Josephson array at offset charge 1/2 on the simple orthorhombic lattice: moment bootstrap

On the infinite simple orthorhombic lattice, each site has a phase θ and an integer charge n = −i∂/∂θ. A site has 2 a-axis bonds, 2 b-axis bonds and 2 c-axis bonds. With ν = n − 1/2 and θ_ij = θ_i − θ_j,
H = ½ Σ ν_i² − 0.05 Σ_a-axis cos θ_ij − 0.025 Σ_b-axis cos θ_ij − 0.0125 Σ_c-axis cos θ_ij.
Bound the ground-state energy per site, e.

Bounds and proved ranges are rounded outwards (lower ends down, upper ends up). Gaps come from the rounded bounds.

A first lower bound is an uncertainty relation. Let C + iS = 0.05 Σ_a-axis exp i(θ − θ_j) + 0.025 Σ_b-axis exp i(θ − θ_j) + 0.0125 Σ_c-axis exp i(θ − θ_j) around a site, so that C² + S² ≤ 0.030625. For A = ν − i(0.9)S, A†A ≥ 0 reads ν² ≥ 0.9C − 0.81S². A site's energy is at least ½ν² − ½C ≥ 0.405C² − 0.05C − 3969/320000, so e ≥ −0.014. Using instead ν² ≥ 1/4 and C ≤ 0.175 gives 0.0375.

Trial states give the upper bounds 0.1012 from a mean-field product with ⟨n⟩ = 0.50 and |⟨exp iθ⟩| = 0.54; 0.1001 from a product of clusters of 4 sites.

The bootstrap works with the moments of a large periodic lattice's ground state, which stays a ground state when averaged over the space group, complex conjugation, the global phase and (θ, ν) → (−θ, −ν). Let 1 be a neighbour of site 0 across an a-axis bond, 2 be a neighbour across a b-axis bond and 3 be a neighbour across a c-axis bond, with a prime for another such neighbour, and average over the choices. Products are Weyl-ordered. Then
e = ½⟨ν²⟩ − 0.05⟨cos(θ₀ − θ₁)⟩ − 0.025⟨cos(θ₀ − θ₂)⟩ − 0.0125⟨cos(θ₀ − θ₃)⟩.
Minimizing this under constraints that the ground state obeys gives a lower bound. For any operators O, the matrix ⟨O†O′⟩ is positive (positivity), and ⟨[H, O]⟩ = 0 (stationarity). As no O can lower the energy, the matrix G(O, O′) = ½⟨O†[H, O′] + O′†[H, O]⟩ is positive too (stability). For example,
⟨[H, ν₀ exp i(θ₀ − θ₁)]⟩ = −0.025 − 0.025⟨cos(θ₁ − θ₁′)⟩ − 0.025⟨cos(θ₁ − θ₂)⟩ − 0.0125⟨cos(θ₁ − θ₃)⟩ − ⟨ν₀ν₁ cos(θ₀ − θ₁)⟩ + ⟨ν₀² cos(θ₀ − θ₁)⟩ + 0.025⟨cos(2θ₀ − 2θ₁)⟩ + 0.025⟨cos(2θ₀ − θ₁ − θ₁′)⟩ + 0.025⟨cos(2θ₀ − θ₁ − θ₂)⟩ + 0.0125⟨cos(2θ₀ − θ₁ − θ₃)⟩ = 0
⟨[H, ν₀ exp i(θ₀ − θ₂)]⟩ = −0.0125 − 0.05⟨cos(θ₁ − θ₂)⟩ − 0.0125⟨cos(θ₂ − θ₂′)⟩ − 0.0125⟨cos(θ₂ − θ₃)⟩ − ⟨ν₀ν₂ cos(θ₀ − θ₂)⟩ + ⟨ν₀² cos(θ₀ − θ₂)⟩ + 0.0125⟨cos(2θ₀ − 2θ₂)⟩ + 0.05⟨cos(2θ₀ − θ₁ − θ₂)⟩ + 0.0125⟨cos(2θ₀ − θ₂ − θ₂′)⟩ + 0.0125⟨cos(2θ₀ − θ₂ − θ₃)⟩ = 0
G(ν, ν) = 0.05⟨cos(θ₀ − θ₁)⟩ + 0.025⟨cos(θ₀ − θ₂)⟩ + 0.0125⟨cos(θ₀ − θ₃)⟩
G(exp(iθ), exp(iθ)) = 1/2
G(ν exp(iθ), ν exp(iθ)) = 1/8 + (3/2)⟨ν²⟩ + 0.05⟨cos(θ₀ − θ₁)⟩ + 0.025⟨cos(θ₀ − θ₂)⟩ + 0.0125⟨cos(θ₀ − θ₃)⟩
G(exp(iθ), ν exp(iθ)) = 1/4 + ⟨ν²⟩

The first rung is positivity for the operators 1, ν₀, and ν_j and exp ±iθ_0j for the 6 neighbours j of site 0. Later rungs add stationarity and stability, which grow with the moments in use, and these groups of operators (not counting any that the first rung has):
phases (25 operators): exp iθ within two steps
two-step (66 operators): exp iθ_ik for two-step paths ijk that contain site 0
doubles (12 operators): exp 2iθ_ij on bonds at site 0
kicks (38 operators): exp iθ_i times 1, ν_i, ν_j or exp iθ_ij on the same bonds
currents (24 operators): ν_i exp ±iθ_ij there
integers: ⟨O†N(N − 1)O′⟩ is positive for phase factors O, as N = n₀ or n₀ + n_j is a whole number
Each dual certificate is checked in interval arithmetic. Its residual is controlled by a priori bounds from ⟨ν²⟩ ≤ 0.43, which holds because e is at most the energy of n = 0.

Each row keeps the earlier constraints. Where there was a choice, the first column shows the gap that each candidate would leave, and the best was taken. Gaps to 0.1001 are relative to the best trial state's gain over the state n = 0, which is 1/8 − 0.1001 = 0.0249.
gap if added | added | moments | largest matrix | e ≥ | gap | seconds (other candidates excluded)
– | first rung | 28 | 20 | −0.0088 | 437% | 0.02
phases 437%, two-step 418%, doubles 421%, kicks 410%, currents 410%, integers 115%, stationarity 437%, stability 437% | integers | 181 | 20 | 0.0715 | 115% | 0.05
phases 115%, two-step 97%, doubles 89%, kicks 41%, currents 47%, stationarity 115%, stability 115% | kicks | 223 | 38 | 0.0898 | 41% | 0.1
phases 30%, two-step 41%, doubles 41%, currents 37%, stationarity 41%, stability 41% | phases | 284 | 56 | 0.0926 | 30% | 0.2
two-step 30%, doubles 30%, currents 24%, stationarity 30%, stability 30% | currents | 290 | 56 | 0.0940 | 24% | 0.2
two-step 24%, doubles 24%, stationarity 24%, stability 24% | two-step | 1016 | 110 | 0.0941 | 24% | 2
doubles 24%, stationarity 24%, stability 24% | stationarity | 1016 | 110 | 0.0941 | 24% | 2
doubles 24%, stability 24% | stability | 1754 | 110 | 0.0942 | 24% | 10
– | doubles | 1886 | 122 | 0.0942 | 24% | 10
The last rung has 151 stationarity equations. Its gap is 409% without integers, 29% without currents and still 24% without any one of two-step, stationarity, stability, kicks, doubles or phases.

Some optimal moments of the first and last rungs follow. They are uncertified, and quantities at an optimum use their unrounded values. Extremizing a moment on the last rung, with the energy held below the best trial state's, proves a range for it. A dash marks a first-rung moment that isn't in e, or a range that wasn't calculated.
moment | first rung | last rung | proved range
⟨ν²⟩ | 0.016 | 0.254 | 0.250 to 0.271
⟨cos(θ₀ − θ₁)⟩ | 0.20 | 0.39 | 0.24 to 0.45
⟨cos(θ₀ − θ₂)⟩ | 0.19 | 0.36 | 0.06 to 0.44
⟨cos(θ₀ − θ₃)⟩ | 0.181 | 0.330 | –
⟨ν₀ν₁⟩ | – | −0.070 | –
⟨cos(2θ₀ − 2θ₁)⟩ | – | −0.003 | –
At the last optimum, G(exp(iθ), ν exp(iθ))² ≤ G(exp(iθ), exp(iθ)) G(ν exp(iθ), ν exp(iθ)) reads 0.504² ≤ 0.500 × 0.539. In all, 0.0942 ≤ e ≤ 0.1001.

With integers, kicks, phases, currents and two-step added, at other Josephson couplings:
factor | e ≥ | trial state's e | ⟨ν²⟩
1/4 | 0.1176 | 0.1192 | 0.2499 to 0.2550
1/2 | 0.1100 | 0.1131 | 0.249 to 0.262
2 | 0.059 | 0.071 | 0.249 to 0.328
4 | −0.024 | −0.00009 | 0.25 to 0.44